Effective mass along ∇x from the ground state's density, in a face-centred cubic lattice with space group F4̄3c

In the infinite continuum, H = −∇² + (∇²√ρ)/√ρ has ground state √ρ, where

ρ = 1 − 0.6 C₁ − 0.1 C₂
C₁ = sin 2x sin 2y sin 2z
C₂ = sin 5x sin 3y sin z − sin 5x sin y sin 3z + cyclic

For small k along ∇x the lowest band is φ|k|². Bound φ = m/m*, which is also a mean-field condensate's superfluid fraction at this density. “+ cyclic” adds the two images, under x → y → z → x, of all the terms before it in its sum.

Bounds are rounded outwards (lower ones down, upper ones up). Percentages come from the printed numbers.

For periodic u, the state √ρ exp(iκ(x + u)) has energy κ²J, where J = ⟨ρ|∇(x + u)|²⟩ is a mean over the cell. The best u is exact to order κ², so φ = min J. Subdividing the cell proves 0.39 ≤ ρ ≤ 1.61, so φ ≥ 0.39. By Cauchy–Schwarz, any conserved current also gives a lower bound. A uniform one gives φ ≥ 1/⟨1/ρ⟩ ≥ 0.93, and straight streamlines (Leggett) the mean of each line's harmonic mean, φ ≥ 0.93. At fixed x, ρ averages to 1, so no u(x) improves on φ ≤ 1.

Any u has a residual r = ∇·ρ∇(x + u), and correcting it would lower J by exactly ⟨r (−∇·ρ∇)⁻¹ r⟩. Replacing ρ there by its extremes puts the minimum between J − R/0.39 and J − R/1.61, where R = ⟨r (−∇²)⁻¹ r⟩. These 23 waves are needed, with −∇²f = tf:

wave | t | mean square
f₁ = cos 2x sin 2y sin 2z | 12 | 1/8
f₂ = cos 5x sin 3y sin z − cos 5x sin y sin 3z | 35 | 1/4
f₃ = cos 3x sin 5y sin z − cos 3x sin y sin 5z | 35 | 1/4
f₄ = cos x sin 5y sin 3z − cos x sin 3y sin 5z | 35 | 1/4
f₅ = sin x cos 3y cos z − sin x cos y cos 3z | 11 | 1/4
f₆ = sin 4x | 16 | 1/2
f₇ = sin 3x cos 3y cos z − sin 3x cos y cos 3z | 19 | 1/4
f₈ = sin 4x cos 4y + sin 4x cos 4z | 32 | 1/2
f₉ = sin 5x cos 3y cos z − sin 5x cos y cos 3z | 35 | 1/4
f₁₀ = sin 3x cos 5y cos z − sin 3x cos y cos 5z | 35 | 1/4
f₁₁ = sin x cos 5y cos 3z − sin x cos 3y cos 5z | 35 | 1/4
f₁₂ = sin 3x cos 5y cos 3z − sin 3x cos 3y cos 5z | 43 | 1/4
f₁₃ = sin 4x cos 4y cos 4z | 48 | 1/8
f₁₄ = sin x cos 7y cos z − sin x cos y cos 7z | 51 | 1/4
f₁₅ = sin 7x cos 3y cos z − sin 7x cos y cos 3z | 59 | 1/4
f₁₆ = sin 3x cos 7y cos z − sin 3x cos y cos 7z | 59 | 1/4
f₁₇ = sin x cos 7y cos 3z − sin x cos 3y cos 7z | 59 | 1/4
f₁₈ = sin 7x cos 5y cos z − sin 7x cos y cos 5z | 75 | 1/4
f₁₉ = sin 5x cos 7y cos z − sin 5x cos y cos 7z | 75 | 1/4
f₂₀ = sin x cos 7y cos 5z − sin x cos 5y cos 7z | 75 | 1/4
f₂₁ = sin 7x cos 5y cos 3z − sin 7x cos 3y cos 5z | 83 | 1/4
f₂₂ = sin 5x cos 7y cos 3z − sin 5x cos 3y cos 7z | 83 | 1/4
f₂₃ = sin 3x cos 7y cos 5z − sin 3x cos 5y cos 7z | 83 | 1/4

∇x·∇C₁ = 2 f₁ and ∇x·∇C₂ = 5 f₂ − 3 f₃ + f₄. So u = 0 has r = −1.2 f₁ − 0.5 f₂ + 0.3 f₃ − 0.1 f₄ and R = 1.2²×(1/8)/12 + 0.5²×(1/4)/35 + 0.3²×(1/4)/35 + 0.1²×(1/4)/35 ≈ 0.01750, giving 0.955 ≤ φ ≤ 0.990. Next vary u in f₁.

−∇·(C₁∇f₁) = f₆ − 2 f₈ + 3 f₁₃
−∇·(C₂∇f₁) = (3/2) f₅ − (1/2) f₇ − (3/4) f₉ − (3/4) f₁₀ − (3/4) f₁₁ + (5/2) f₁₂ + (7/2) f₁₄ + (9/4) f₁₅ − (9/4) f₁₆ − (9/4) f₁₇ − (13/4) f₁₈ + (13/4) f₁₉ − (13/4) f₂₀ + (15/4) f₂₁ − (15/4) f₂₂ + (15/4) f₂₃

With coefficient c₁, J = 1 + 0.3 c₁ + 1.5 c₁². Near its minimum, u = −0.1 f₁ has J ≈ 0.98500 and
r = −0.5 f₂ + 0.3 f₃ − 0.1 f₄ − 0.015 f₅ − 0.06 f₆ + 0.005 f₇ + 0.12 f₈ + 0.0075 f₉ + 0.0075 f₁₀ + 0.0075 f₁₁ − 0.025 f₁₂ − 0.18 f₁₃ − 0.035 f₁₄ − 0.0225 f₁₅ + 0.0225 f₁₆ + 0.0225 f₁₇ + 0.0325 f₁₈ − 0.0325 f₁₉ + 0.0325 f₂₀ − 0.0375 f₂₁ + 0.0375 f₂₂ − 0.0375 f₂₃.
Then R ≈ 0.00297 (its largest parts being 60% from f₂, 22% from f₃ and 7.6% from f₈), so 0.9773 ≤ φ ≤ 0.9832. The best u has the symmetry of ∇x·∇ρ, and all such waves up to a cutoff give:

symmetrized waves in u | J ≤ | φ ≥ | φ ≤ | width/(1 − φ) | time
27 with t ≤ 35 | 0.98214 | 0.98152 | 0.98199 | 2.6% | 6 ms
64 with t ≤ 59 | 0.98200 | 0.98169 | 0.98193 | 1.3% | 2 ms
148 with t ≤ 107 | 0.981883 | 0.981842 | 0.981874 | 0.18% | 7 ms
296 with t ≤ 171 | 0.9818670 | 0.9818634 | 0.9818662 | 0.015% | 15 ms

So 1.0184687 ≤ m*/m ≤ 1.0184717. Second order in ρ − 1 gives 1 − 0.01750, which is provably too high, by about 3.5% of 1 − φ.

Changing the modulation gives:

ρ | second order | certified φ
1 − 0.3 C₁ − 0.05 C₂ | 0.9956 | [0.9955, 0.9956]
1 − 0.1 C₂ | 0.9975 | [0.9974, 0.9975]
1 − 0.6 C₁ | 0.9850 | [0.9845, 0.9846]